Which occupied and virtual blocks of T1 and T2 matter: one C=C bond and one C–H σ bond of cis-hex-3-ene-1,5-diyne with its C3–C4 bond stretched to 2.75 Å

cis-hex-3-ene-1,5-diyne (C₆H₄, SMILES C#C/C=C\C#C, with its heavy atoms numbered from the left), with its C3–C4 bond stretched from 1.34 to 2.75 Å. Bond lengths in Å: C4–H9 1.08. We keep 6 electrons in 6 localized RHF/6-31G orbitals, and freeze the other 34. Filled in the mean field: 1 = σ(C4–H9), 2 = σ(C3–C4), 3 = π(C3–C4). Empty: 4 = σ*(C3–C4), 5 = π*(C3–C4), 6 = σ*(C4–H9).

H = Σ h_pq E_pq + ½ Σ (pq|rs)(E_pq E_rs − δ_qr E_ps), where E_pq = a_p†a_q + b_p†b_q, and a and b annihilate up and down electrons. Our bounds are for this finite model, defined by these rounded integrals, with h_pq = h_qp, (pq|rs) = (qp|rs) = (rs|pq) and all others zero. Repulsion integrals under 8 were replaced by their mean field. All energies are in millihartree.
h11 = −2649, h22 = −2051, h33 = −1802, h44 = −1930, h55 = −1781, h66 = −1687, h12 = −40, h14 = 28, h16 = −225, h24 = 236, h26 = −16, h35 = 259, h46 = 77
(11|11) = 690, (11|22) = 320, (11|33) = 304, (11|44) = 339, (11|55) = 327, (11|66) = 638, (22|22) = 417, (22|33) = 327, (22|44) = 425, (22|55) = 343, (22|66) = 307, (33|33) = 323, (33|44) = 345, (33|55) = 341, (33|66) = 289, (44|44) = 458, (44|55) = 371, (44|66) = 326, (55|55) = 369, (55|66) = 310, (66|66) = 645
(12|12) = 23, (13|13) = 22, (14|14) = 23, (15|15) = 27, (16|16) = 152, (23|23) = 21, (24|24) = 160, (25|25) = 17, (26|26) = 19, (34|34) = 16, (35|35) = 144, (36|36) = 11, (45|45) = 22, (46|46) = 18, (56|56) = 15
(11|12) = −25, (11|14) = 15, (11|16) = 26, (11|24) = −129, (11|26) = 38, (11|35) = −141, (22|12) = 27, (22|14) = −21, (22|16) = 54, (22|26) = −14, (33|12) = 11, (33|16) = 52, (33|26) = −9, (44|12) = 25, (44|14) = −20, (44|16) = 71, (44|26) = −17, (55|12) = 12, (55|14) = −8, (55|16) = 64, (55|26) = −10, (66|12) = −31, (66|14) = 17, (66|16) = −17, (66|24) = −122, (66|26) = 38, (66|35) = −130, (66|46) = 9
(12|14) = −22, (12|16) = 27, (12|46) = −9, (13|15) = −24, (13|23) = 8, (13|36) = 13, (13|56) = −16, (14|16) = −13, (14|24) = 10, (14|46) = 12, (15|23) = −8, (15|36) = −14, (15|45) = −8, (15|56) = 18, (16|24) = −40, (16|26) = −24, (16|35) = −41, (16|46) = 15, (23|45) = 20, (24|35) = 123, (24|46) = −18, (25|34) = 16, (26|46) = −13, (35|46) = −16, (36|56) = −12

We want the energy E of the lowest singlet to within 1.5, using only some blocks of the three-index conditions. A block takes each factor from one class of the mean field's orbitals: occupied (o), {1,2,3}; virtual (v), {4,5,6}. The variational 2-RDM (two-electron reduced density matrix) lower bound, or bootstrap, is a semidefinite program. Its unknowns are the one- and two-body moments (expectation values), and it minimizes ⟨H⟩ under conditions that the true state meets. The moments that it finds, the minimizer, need not be those of any state. They can be taken real, and averaged over spin rotations and the changes of orbitals' signs that leave H unchanged. We start with the sum rules ⟨N⟩ = 6, ⟨E_pq N⟩ = 6⟨E_pq⟩ and ⟨S²⟩ = 0, and with ⟨O†O⟩ ≥ 0 for every O that removes two electrons (the P condition), adds two (Q) or moves one (G). At each step we try further conditions, shortlist them, and from that list keep the cheapest that meets the target, or else the cheapest that gains at least half as much as the best. A new block can be a matrix of its own, or share one with other blocks, which adds the entries between them. If it joins the last matrix that we kept, we count only the rise in cost.

For orbital 1, say, α1 = a1†a1, β1 = b1†b1, α1′ = 1 − α1, n1 = E11, m1 = 2 − n1, S1 is its spin, and z1 projects on zero occupation. A configuration lists the number of electrons in each orbital. The upper bound comes from a trial state, here the lowest singlet eigenvector, at −8062.73. Its main configurations, with their weights rounded down, are 222000 74.8%, 220020 10.0%, 211110 5.8%, 202200 5.3%, 200220 2.1%, 022002 0.54%. Numbers are computed in floating point unless they are called proved. Proved bounds are rounded outwards. Unproved energies and gains can be off by 1 in their last digit, as we round them so that they add up. Working uses the printed numbers, an expectation value given without working uses the unrounded moments, and a 0 may be a small number rounded.

Step 1. P, Q and G give −8074.41, which leaves a gap of 11.68. We show a few of the moments, rounded, in units of 10⁻⁴. We mostly pick ones that differ a lot from the trial state's, or that a test below depends on.
moment | meaning | trial state | minimizer
n5 | electrons in π*(C3–C4) | 3122 | 2910
S2·S4 | spin correlation of σ(C3–C4) and σ*(C3–C4) | −57 | −240
S2·S5 | spin correlation of σ(C3–C4) and π*(C3–C4) | 45 | 217
S3·S4 | spin correlation of π(C3–C4) and σ*(C3–C4) | 45 | 181
E61² | a pair from σ(C4–H9) to σ*(C4–H9) | −1692 | −1932
E52E34 | electrons from σ(C3–C4) to π*(C3–C4) and from σ*(C3–C4) to π(C3–C4) | 133 | −109
E52E43 | electrons from σ(C3–C4) to π*(C3–C4) and from π(C3–C4) to σ*(C3–C4) | −2066 | −354
Against the trial state, the minimizer changes the terms of H that move no electrons by +11.1. Among the others, it saves most on moving two electrons from σ(C3–C4) and π(C3–C4) to σ*(C3–C4) and π*(C3–C4) (−35.0).

To find the numbered tests, we scan thousands of simple three-index inequalities at the minimizer, and pick a few that it breaks, favouring short ones with a large estimated gain.

Erdahl's T2 condition is ⟨O†O + OO†⟩ ≥ 0 for any sum O of products of a creator followed by two annihilators. The three-body terms cancel.
(1) This tests the amplitude for moving two electrons from σ(C3–C4) and σ*(C3–C4) to π(C3–C4) and π*(C3–C4) with the T2 operators u = b2†a3a5 and v = b5†a4a5, writing (u,v) for ⟨u†v + vu†⟩.
(u,u) = ⟨β2′α3α5 + β2α3′α5′⟩ = ⟨α3′ − β2′α3′ + β2′α5 − α3′α5⟩ = 1506 − 447 + 373 − 1394 = 38
(v,v) = ⟨α4α5β5′ + α4′α5′β5⟩ = ⟨β5 + α4α5 − α4β5 − α5β5⟩ = 1455 + 186 − 467 − 1191 = −17, which is already impossible
(u,v) = ⟨−a3†b5†b2a4⟩ = 126
For O = u − v, (O,O) = 38 + (−17) − 2(126) = −231, which is impossible. The trial state gives 29.7.

T1 is like T2, but for products of three annihilators.
(2) This tests the amplitude for moving two electrons from σ(C3–C4) and σ*(C3–C4) to π(C3–C4) and π*(C3–C4) with the T1 operators u = a2a3b5, v = a2b2a4 and w = b2a3a5.
(u,u) = ⟨α2α3β5 + α2′α3′β5′⟩ = ⟨β5 + α2′α3′ − α2′β5 − α3′β5⟩ = 1455 + 152 − 373 − 1276 = −42, which is already impossible
(v,v) = ⟨α2β2α4 + α2′β2′α4′⟩ = ⟨α4 + α2′β2′ − α2′α4 − β2′α4⟩ = 1123 + 770 − 1017 − 857 = 19
(w,w) = ⟨β2α3α5 + β2′α3′α5′⟩ = ⟨α5 + β2′α3′ − β2′α5 − α3′α5⟩ = 1455 + 447 − 373 − 1394 = 135
(u,v) = ⟨−a3†b5†b2a4⟩ = 126
(u,w) = ⟨−a2†b5†b2a5⟩ = 145
(v,w) = ⟨−a3†a5†a4a2⟩ = 72
For O = 3u − 2v − w, (O,O) = 9(−42) + 4(19) + 135 − 12(126) − 6(145) + 4(72) = −2261, which is impossible. The trial state gives 520.

A condition's cost is its number of Lagrange multipliers: one for an equation or inequality, and r(r + 1)/2 for each spin block with r rows, which makes 2034 for P, Q and G. Its least eigenvalue is that of its matrix at the current minimizer, in the moments' units, with a row for each distinct product of operators. Its gain is the rise in the bound when we add it and solve again.
condition | cost | least eigenvalue | gain
T1 on ooo | 37 | 7550 | 0.00
T1 on oov | 423 | −232 | 3.83
T1 on ovv | 423 | −180 | 3.60
T1 on vvv | 37 | 7550 | 0.00
T2 on o†oo | 423 | −43 | 0.43
T2 on o†ov | 1863 | −244 | 4.29
T2 on o†vv | 423 | 7416 | 0.00
T2 on v†oo | 423 | 7448 | 0.00
T2 on v†ov | 1863 | −259 | 3.62
T2 on v†vv | 423 | −24 | 0.21
We keep T1 on oov, and the gap falls to 7.85.

Step 2.
moment | meaning | trial state | minimizer
z1 | σ(C4–H9) empty | 79 | 117
m1n5 | holes in σ(C4–H9) times electrons in π*(C3–C4) | 93 | 249
S2·S4 | spin correlation of σ(C3–C4) and σ*(C3–C4) | −57 | −170
S3·S5 | spin correlation of π(C3–C4) and π*(C3–C4) | −50 | −159
E52E43 | electrons from σ(C3–C4) to π*(C3–C4) and from π(C3–C4) to σ*(C3–C4) | −2066 | −1054

(3) This tests the amplitude for moving two electrons from σ(C4–H9) and π(C3–C4) to π*(C3–C4) and σ*(C4–H9) with the T1 operators u = a1b5a6, v = a3a6b6 and w = a1b1a3.
(u,u) = ⟨α1β5α6 + α1′β5′α6′⟩ = ⟨α1′ − α1′β5 − α1′α6 + β5α6⟩ = 129 − 69 − 116 + 61 = 5
(v,v) = ⟨α3α6β6 + α3′α6′β6′⟩ = ⟨α3′ − α3′α6 − α3′β6 + α6β6⟩ = 1556 − 69 − 64 + 112 = 1535
(w,w) = ⟨α1β1α3 + α1′β1′α3′⟩ = ⟨1 − α1′ − β1′ − α3′ + α1′β1′ + α1′α3′ + β1′α3′⟩ = 10000 − 129 − 129 − 1556 + 117 + 59 + 77 = 8439
(u,v) = ⟨−a3†b6†b5a1⟩ = −170
(u,w) = ⟨a6†b5†b1a3⟩ = 387
(v,w) = ⟨a6†b6†b1a1⟩ = −928
For O = 20u + 2v − w, (O,O) = 400(5) + 4(1535) + 8439 + 80(−170) − 40(387) − 4(−928) = −8789, which is impossible. The trial state gives 8778.

(4) This tests the amplitude for moving two electrons from σ(C4–H9) and π*(C3–C4) to π(C3–C4) and σ*(C4–H9) with the T2 operators u = b1†a1a6, v = b3†a1a5 and w = b1†a2a6.
(u,u) = ⟨α1β1′α6 + α1′β1α6′⟩ = ⟨α1′ − α1′β1′ − α1′α6 + β1′α6⟩ = 129 − 117 − 116 + 113 = 9
(v,v) = ⟨α1β3′α5 + α1′β3α5′⟩ = ⟨α1′ − α1′β3′ − α1′α5 + β3′α5⟩ = 129 − 77 − 56 + 1289 = 1285
(w,w) = ⟨β1′α2α6 + β1α2′α6′⟩ = ⟨α2′ − β1′α2′ + β1′α6 − α2′α6⟩ = 1091 − 49 + 113 − 42 = 1113
(u,v) = ⟨−a6†b3†b1a5⟩ = −170
(u,w) = ⟨−a2†a1 + a2†a1β1′ + a2†a1α6⟩ = −(−31) + 8 + 6 = 45
(v,w) = 0
For O = 18u + 2v − w, (O,O) = 324(9) + 4(1285) + 1113 + 72(−170) − 36(45) − 4(0) = −4691, which is impossible. The trial state gives 3102.

From here on we list a block on its own only if its least eigenvalue is negative, and among the six lowest for single blocks. We try only a few shared matrices: up to five that add a block to the last matrix that we kept and, from step 3, up to two that pair new blocks of the other type, T1 or T2. Where there are more to choose from, we compare their least eigenvalues, and favour low ones. We solve with 12 conditions, and list 8.
condition | cost | least eigenvalue | gain
T1 on ovv | 423 | −32 | 0.44
T2 on o†oo | 423 | −9.7 | 0.11
T2 on o†ov | 1863 | −40 | 0.65
T2 on v†ov | 1863 | −17 | 0.51
T2 on v†vv | 423 | −1.3 | 0.00
T1 on oov and ooo in one matrix | 262 | −6.8 | 0.09
T1 on oov and ovv in one matrix | 1233 | −91 | 2.13
T1 on oov and vvv in one matrix | 262 | −35 | 0.69
The last addition has cut the gain of T1 on ovv from 3.60 to 0.44. We keep T1 on oov and ovv in one matrix, and the gap falls to 5.72.

Step 3.
moment | meaning | trial state | minimizer
S2·S4 | spin correlation of σ(C3–C4) and σ*(C3–C4) | −57 | −147
S3·S4 | spin correlation of π(C3–C4) and σ*(C3–C4) | 45 | 108
S3·S5 | spin correlation of π(C3–C4) and π*(C3–C4) | −50 | −138
E42E53 | electrons from σ(C3–C4) to σ*(C3–C4) and from π(C3–C4) to π*(C3–C4) | −2880 | −3673
E51E63 | electrons from σ(C4–H9) to π*(C3–C4) and from π(C3–C4) to σ*(C4–H9) | 481 | 704

We solve with 12 conditions, and list 6.
condition | cost | least eigenvalue | gain
T2 on o†ov | 1863 | −8.1 | 0.15
T2 on v†ov | 1863 | −3.9 | 0.07
T1 on oov, ovv and ooo in one matrix | 487 | −39 | 1.01
T1 on oov, ovv and vvv in one matrix | 487 | −27 | 0.85
T2 on o†ov and v†oo in one matrix | 3987 | −31 | 0.58
T2 on o†vv and v†ov in one matrix | 3987 | −23 | 0.55
We keep T1 on oov, ovv and ooo in one matrix, and the gap falls to 4.71.

Step 4.
moment | meaning | trial state | minimizer
S2·S4 | spin correlation of σ(C3–C4) and σ*(C3–C4) | −57 | −151
S2·S5 | spin correlation of σ(C3–C4) and π*(C3–C4) | 45 | 109
S3·S5 | spin correlation of π(C3–C4) and π*(C3–C4) | −50 | −140
E42E53 | electrons from σ(C3–C4) to σ*(C3–C4) and from π(C3–C4) to π*(C3–C4) | −2880 | −3635
E61E53 | electrons from σ(C4–H9) to σ*(C4–H9) and from π(C3–C4) to π*(C3–C4) | 419 | 542
Against the trial state, the minimizer changes the terms of H that move no electrons by +5.8. Among the others, it saves most on moving two electrons from σ(C3–C4) and π(C3–C4) to σ*(C3–C4) and π*(C3–C4) (−16.4).

We solve with 10 conditions, and list 5.
condition | cost | least eigenvalue | gain
T2 on o†ov | 1863 | −5.4 | 0.12
T2 on v†ov | 1863 | −5.9 | 0.06
T1 on oov, ovv, ooo and vvv in one matrix | 552 | −17 | 0.53
T2 on o†vv and v†ov in one matrix | 3987 | −13 | 0.30
T2 on o†ov and v†oo in one matrix | 3987 | −11 | 0.23
We keep T1 on oov, ovv, ooo and vvv in one matrix, and the gap falls to 4.18.

In one more step we solve with 8 conditions, but the one that we would keep narrows the gap by only 3%. We stop without it.

T2′ extends T2 by letting each of its two squares add its own single annihilators, on any of the same orbitals, to O.
These four additions cost 2695, and fall short of the target. For comparison, P, Q and G would leave 4.18 with all of T1 at a cost of 2695, or 2.00 with all of T2′ at a cost of 30201.

For the conditions that we kept, the Lagrange multipliers write H as a constant plus terms with nonnegative expectation values (a sum-of-squares certificate, too long to print). Rounding them and the trial state, checking in exact arithmetic and rounding the result outwards proves −8066.92 ≤ E ≤ −8062.73.
Evaluating the certificate in the trial state shows where the remaining gap is, rounded so as to add up: 0.72 in P, 0.56 in Q, 1.52 in G and 1.38 in T1 on oov, ovv, ooo and vvv in one matrix.